Two electrons in an oblate quantum dot

Two electrons in a trap with frequencies 1, 1 and 1.2 have the relative Hamiltonian H = p² + ¼[x² + y² + 1.44z²] + λ/r on ℝ³, in oscillator units, with λ = 2. E₁ ≤ E₂ ≤ … are its triplet levels that are odd in z, with angular momentum 2 about that axis.

Bounds, including ρ, are rounded outwards (lower ones down, upper ones up). Gaps come from the printed numbers.

At λ = 0, the levels 1.2(i + ½) + (j + 1), with i odd and j = 2, 4, …, begin with 4.8 at (1, 2), 6.8 at (1, 4), 7.2 at (3, 2), 8.8 at (1, 6) and 9.2 at (3, 4). The tangent 2/r ≥ 3/3.02 − r²/3.02³ takes 0.14522 off each squared trap frequency, leaving modes 1.1379 and 0.9245. So E₁ ≥ 5.473 from 0.9934 + 1.5 × 1.1379 + 3 × 0.9245 and E₂ ≥ 7.322 from 0.9934 + 1.5 × 1.1379 + 5 × 0.9245.

Trial functions are rᵏ Y(l, m = 2) exp(−0.275r²), with θ the angle from the z axis and |l| ≤ k ≤ D. H sends rᵏ to [l(l + 1) − k(k + 1)]rᵏ⁻² + λrᵏ⁻¹ + (1.1k + 1.65)rᵏ + (−0.0525 + 0.11 cos²θ)rᵏ⁺², and between l = 3, 5 and 7, cos²θ has diagonal 1/3, 17/39, 103/221 and couplings √(4/99) and √(96/1859).

Levels rise with λ, and if Eₙ₊₁ ≥ ρ, a state with mean η < ρ and variance σ² proves Eₙ ≥ η − σ²/(ρ − η). So start from E₅ ≥ 9.2, and raise λ while the Ritz value of E₄ (D = 28) stays under that.
λ | Ritz values just below η | η − σ²/(ρ − η) | from here on
1.1 | 5.21, 7.17, 7.55 | 9.1377 − (1.3×10⁻²²)/(9.2 − 9.1377) | E₄ ≥ 9.137

At λ = 2, take ρ = 9.137. On the lowest three Ritz vectors, each negative eigenvalue μ of H − ρ against (H − ρ)² gives one of Lehmann's lower bounds ρ + 1/μ, from E₃ down. E₁'s gap is relative to its Coulomb shift 0.735.
D | functions | E₃ | E₂ | E₁ | σ² for E₁ | gap | time
6 | 6 | [7.822, 7.873] | [7.444, 7.487] | [5.53456, 5.53493] | 0.0012 | 0.050% | 7 ms
8 | 12 | [7.8417, 7.8437] | [7.4587, 7.4602] | [5.5346309, 5.5346348] | 1.4×10⁻⁵ | 0.00053% | 10 ms
12 | 30 | [7.84303667, 7.84303699] | [7.45963689, 7.45963712] | [5.534632609, 5.534632610] | 5.9×10⁻¹⁰ | 1.4×10⁻⁷% | 20 ms
For E₁ alone, ρ = 7.322 would have served too. E₁'s trial state has weights 0.9893, 0.0106 in l = 3, 5, and under 0.0001 in each other l.